An expectation value from energy bounds for a Hulthén potential with exponential terms

(a) A particle in three dimensions has H = −∇² + V with V = −16/(e^r − 1) − 2e^(−r) (ħ²/2m = 1). E₀ is its lowest energy. Enclose ⟨1 − e^(−r)⟩₀, the average in the eigenstate of energy E₀.
(b) As in (a), with V = −16/(e^r − 1) − 4e^(−r).

Bounds are rounded outwards (lower ones down, upper ones up). Gaps and percentages come from the rounded numbers as printed.

(a) The ground state has no node, so work among s states. On u = rψ, with u(0) = 0, H acts as −u″ + Vu. Put z = 1 − e^(−r) ∈ (0, 1), so that z′ = 1 − z and V = −16/z + 14 + 2z.

If H + λO ≥ e, then E₀ + λ⟨O⟩₀ ≥ e. With an upper bound on E₀, each sign of λ bounds ⟨O⟩₀ from one side. Here O = z. Take u = (1 − z/2)φ with φ = z e^(−7r), so that u′/φ = 1/z − 9 + 9z/2. Averaging over the normalized φ², ⟨zⁿ⁺¹⟩/⟨zⁿ⟩ = (n + 3)/(n + 17), so ⟨1/z²⟩ = 120, ⟨1/z⟩ = 8, ⟨z⟩ = 3/17, ⟨z²⟩ = 2/51 and ⟨z³⟩ = 10/969. Then
  norm = ⟨1 − z + z²/4⟩ = 1 − 3/17 + 1/102 = 5/6
  kinetic = ⟨1/z² − 18/z + 90 − 81z + 81z²/4⟩ = 120 − 144 + 90 − 243/17 + 27/34 = 105/2
  potential = ⟨−16/z + 30 − 16z + 3z²/2 + z³/2⟩ = −128 + 30 − 48/17 + 1/17 + 5/969 = −97636/969
and E₀ ≤ (105/2 − 97636/969)/(5/6) = −93527/1615 < −57.91. That decimal is used below.

For real W(r), integrating ‖u′ + Wu‖² by parts gives H = A†A + U, with A = d/dr + W and U = V + W′ − W² (it is enough to treat u that vanish near r = 0). As A†A ≥ 0, H ≥ inf U, and a number lies under U if the difference can be written with no negative term.

With λ = 42, V becomes −16/z + 14 + 44z. For W = −1/z + 341/40 + 17z/8,
  W′ = 1/z² − 1/z + 17/8 − 17z/8 and W² = 1/z² − 341/(20z) + 109481/1600 + 5797z/160 + 289z²/64
  U = 1/(20z) − 83681/1600 + 903z/160 − 289z²/64
  z(U + 513/10) = 1/20 − 1601z/1600 + 903z²/160 − 289z³/64 = (z − 1/10)²(3029/640 − 289z/64) + (19/2560)(z − 3/5)² + z²/2560 ≥ 0
so H + 42O ≥ −513/10 = −51.3. Hence ⟨O⟩₀ ≥ (−513/10 + 57.91)/42 = 661/4200 > 0.1573.

With λ = −42, V becomes −16/z + 14 − 40z. For W = −1/z + 137/16 − 11z/4,
  W′ = 1/z² − 1/z − 11/4 + 11z/4 and W² = 1/z² − 137/(8z) + 20177/256 − 1507z/32 + 121z²/16
  U = 1/(8z) − 17297/256 + 315z/32 − 121z²/16
  z(U + 131/2) = 1/8 − 529z/256 + 315z²/32 − 121z³/16 = (z − 1/8)²(509/64 − 121z/16) + 3/4096 + 41z/1024 ≥ 0
so H − 42O ≥ −131/2 = −65.5. Hence ⟨O⟩₀ ≤ (−131/2 + 57.91)/(−42) = 253/1400 < 0.1808.

So 0.1573 ≤ ⟨1 − e^(−r)⟩₀ ≤ 0.1808, a gap of 28% of the observable's standard deviation (0.0852). Numerically (uncertified) ⟨1 − e^(−r)⟩₀ ≈ 0.16624. On the same scale the lower bound misses it by 10%, and the upper by 17%.

(b) Put z = 1 − e^(−r) ∈ (0, 1), so that z′ = 1 − z and V = −16/z + 12 + 4z.

Take u = (1 + z/2)φ with φ = z e^(−8r), so that u′/φ = 1/z − 8 − 5z. Averaging over the normalized φ², ⟨zⁿ⁺¹⟩/⟨zⁿ⟩ = (n + 3)/(n + 19), so ⟨1/z²⟩ = 153, ⟨1/z⟩ = 9, ⟨z⟩ = 3/19, ⟨z²⟩ = 3/95 and ⟨z³⟩ = 1/133. Then
  norm = ⟨1 + z + z²/4⟩ = 1 + 3/19 + 3/380 = 443/380
  kinetic = ⟨1/z² − 16/z + 54 + 80z + 25z²⟩ = 153 − 144 + 54 + 240/19 + 15/19 = 1452/19
  potential = ⟨−16/z − 4 + 12z + 7z² + z³⟩ = −144 − 4 + 36/19 + 21/95 + 1/133 = −97008/665
and E₀ ≤ (1452/19 − 97008/665)/(443/380) < −59.57. That decimal is used below.

With λ = 43, V becomes −16/z + 12 + 47z. For W = −1/z + 427/50 + 56z/25,
  W′ = 1/z² − 1/z + 56/25 − 56z/25 and W² = 1/z² − 427/(25z) + 171129/2500 + 23912z/625 + 3136z²/625
  U = 2/(25z) − 135529/2500 + 4063z/625 − 3136z²/625
  z(U + 132133/2500) = 2/25 − 849z/625 + 4063z²/625 − 3136z³/625 = (z − 1/8)²(128/25 − 3136z/625) + 79z²/625 ≥ 0
so H + 43O ≥ −132133/2500 = −52.8532. Hence ⟨O⟩₀ ≥ (−132133/2500 + 59.57)/43 = 4198/26875 > 0.1562.

With λ = −43, V becomes −16/z + 12 − 39z. For W = −1/z + 257/30 − 8z/3,
  W′ = 1/z² − 1/z − 8/3 + 8z/3 and W² = 1/z² − 257/(15z) + 70849/900 − 2056z/45 + 64z²/9
  U = 2/(15z) − 62449/900 + 421z/45 − 64z²/9
  z(U + 673/10) = 2/15 − 1879z/900 + 421z²/45 − 64z³/9 = (z − 1/8)²(36253/5025 − 64z/9) + (5476/15075)(z − 141/592)² ≥ 0
so H − 43O ≥ −673/10 = −67.3. Hence ⟨O⟩₀ ≤ (−673/10 + 59.57)/(−43) = 773/4300 < 0.1798.

So 0.1562 ≤ ⟨1 − e^(−r)⟩₀ ≤ 0.1798, a gap of 28% of the observable's standard deviation (0.0849). Numerically (uncertified) ⟨1 − e^(−r)⟩₀ ≈ 0.16581. On the same scale the lower bound misses it by 11%, and the upper by 16%.